Temple and Schur bounds for Fe₄ as a sulfide-bridged chain

All 4 sites are Fe³⁺ (s = 5/2). H = Σ J Sᵢ·Sⱼ over 3 bonds (model values, cm⁻¹):
J = 300 on 1–2, 2–3
J = 220 on 3–4
Bound E(S), the lowest energy of total spin S, and find the ground state's spin.

Bounds are rounded outwards (lower ones down, upper ones up), and the squared elements w and the terms of Schur's sum are rounded up. Errors and differences come from the printed numbers.

With S(…) summing spins, H is H₀ = 300 S(1,3)·S₂ plus V = 220 S₃·S₄. If S(1,3) and S(1,2,3) have spins a and b, H₀ has Kambe's levels ε = −150 a(a+1) + 150 b(b+1) − 1312.5. Also 220 S₃·S₄ ≥ −220×(5/2)×(5/2 + 1) = −1925.

By Weyl, a sector's nth level is at least its nth ε − 1925; ρ is this bound for n = 2. Its first Kambe state has ⟨H⟩ = η ≥ E, where each bond of V adds J × projection factors × the dot product of the groups it joins. V's squared elements w to other states follow from 6j symbols, and only nonzero ones are listed. Temple gives E ≥ η − Σw/(ρ − η) if η < ρ. The Schur complement gives E ≥ L if L < ρ and Σ w/(ε − 1925 − L) ≤ η − L.

S = 0, 6 multiplets: (a, b) = (5, 5/2) at ε = −4500, (4, 5/2) at −3000, (3, 5/2) at −1800, (2, 5/2) at −900, …
  η = −4500 + 220×(6/7)×(−35/4) = −6150, and ρ = −4925.
  To (4, 5/2) at −3000: w = 220²×275/144 < 92431
  Temple: E ≥ −6150 − 92431/1225 ≥ −6225.5.
  Schur: L = −6221.4 works, as 92431/1296.4 ≤ 71.3 ≤ 71.4.

S = 1, 15 multiplets: (a, b) = (5, 5/2) at ε = −4500, (4, 3/2) at −3750, (5, 7/2) at −3450, (4, 5/2) at −3000, …
  η = −4500 + 220×(6/7)×(−31/4) = −41730/7, between −5961.429 and −5961.428, and ρ = −5675.
  To (4, 3/2) at −3750: w = 220²×77/54 < 69015
  To (5, 7/2) at −3450: w = 220²×75/98 < 37041
  To (4, 5/2) at −3000: w = 220²×10571/7056 < 72511
  To (4, 7/2) at −1950: w = 220²×25/2646 < 457.3
  Temple: E ≥ −5961.429 − 179024.3/286.428 ≥ −6586.5, worse than Weyl's −6425.
  Schur: L = −6196.2 works, as 69015/521.2 + 37041/821.2 + 72511/1271.2 + 457.3/2321.2 ≤ 132.416 + 45.106 + 57.042 + 0.198 = 234.762 ≤ 234.771.

S = 2, 21 multiplets: (a, b) = (5, 5/2) at ε = −4500, (4, 3/2) at −3750, (5, 7/2) at −3450, (3, 1/2) at −3000, …
  η = −4500 + 220×(6/7)×(−23/4) = −39090/7, between −5584.29 and −5584.28, and ρ = −5675.
  To (4, 3/2) at −3750: w = 220²×11/3 < 177467
  To (5, 7/2) at −3450: w = 220²×405/196 < 100011
  To (4, 5/2) at −3000: w = 220²×5819/7056 < 39915
  To (4, 7/2) at −1950: w = 220²×5/196 < 1235
  Temple fails, as η ≥ ρ.
  Schur: L = −6135.2 works, as 177467/460.2 + 100011/760.2 + 39915/1210.2 + 1235/2260.2 ≤ 385.64 + 131.56 + 32.99 + 0.55 = 550.74 ≤ 550.91.

S = 3, 24 multiplets: (a, b) = (5, 5/2) at ε = −4500, (4, 3/2) at −3750, (5, 7/2) at −3450, (3, 1/2) at −3000, …
  η = −4500 + 220×(6/7)×(−11/4) = −35130/7, between −5018.58 and −5018.57, and ρ = −5675.
  To (4, 3/2) at −3750: w = 220²×11/2 = 266200
  To (5, 7/2) at −3450: w = 220²×675/196 < 166684
  To (4, 5/2) at −3000: w = 220²×1331/7056 < 9130
  To (4, 7/2) at −1950: w = 220²×25/588 < 2058
  Temple fails, as η ≥ ρ.
  Schur: L = −6030.7 works, as 266200/355.7 + 166684/655.7 + 9130/1105.7 + 2058/2155.7 ≤ 748.39 + 254.21 + 8.26 + 0.96 = 1011.82 ≤ 1012.12.

Diagonalization certifies −6195.962 ≤ E(0) ≤ −6195.961. Errors from that upper end, relative to η − E ≈ −6150 + 6195.961 = 45.961, with Schur and Ritz keeping the lowest Kambe states exactly:
  Weyl: ≥ −6425 (498%)
  Temple: ≥ −6225.5 (64%)
  1 state: ≥ −6221.4 (55%), ≤ −6150 (100%)
  2 states: ≥ −6196.86 (2.0%), ≤ −6194.1 (4.0%)
  3 states: ≥ −6195.989 (0.061%), ≤ −6195.902 (0.13%)
Second-order perturbation theory, −6150 − 92431/1500 ≈ −6211.6, is too low by 34% of η − E.

For other spins Weyl gives E(4) ≥ −6425 from (5, 5/2), E(5) ≥ −6425 from (5, 5/2), E(6) ≥ −5375 from (5, 7/2), and no less for the rest. Schur improves that to E(4) ≥ −5879.2 and E(5) ≥ −5456.6. That leaves S = 0 and 1 open. With every sector diagonalized, E(0) ≤ −6195.961 and any other spin has E ≥ −6077.53, so 0 is lowest, by at least 118.431 cm⁻¹.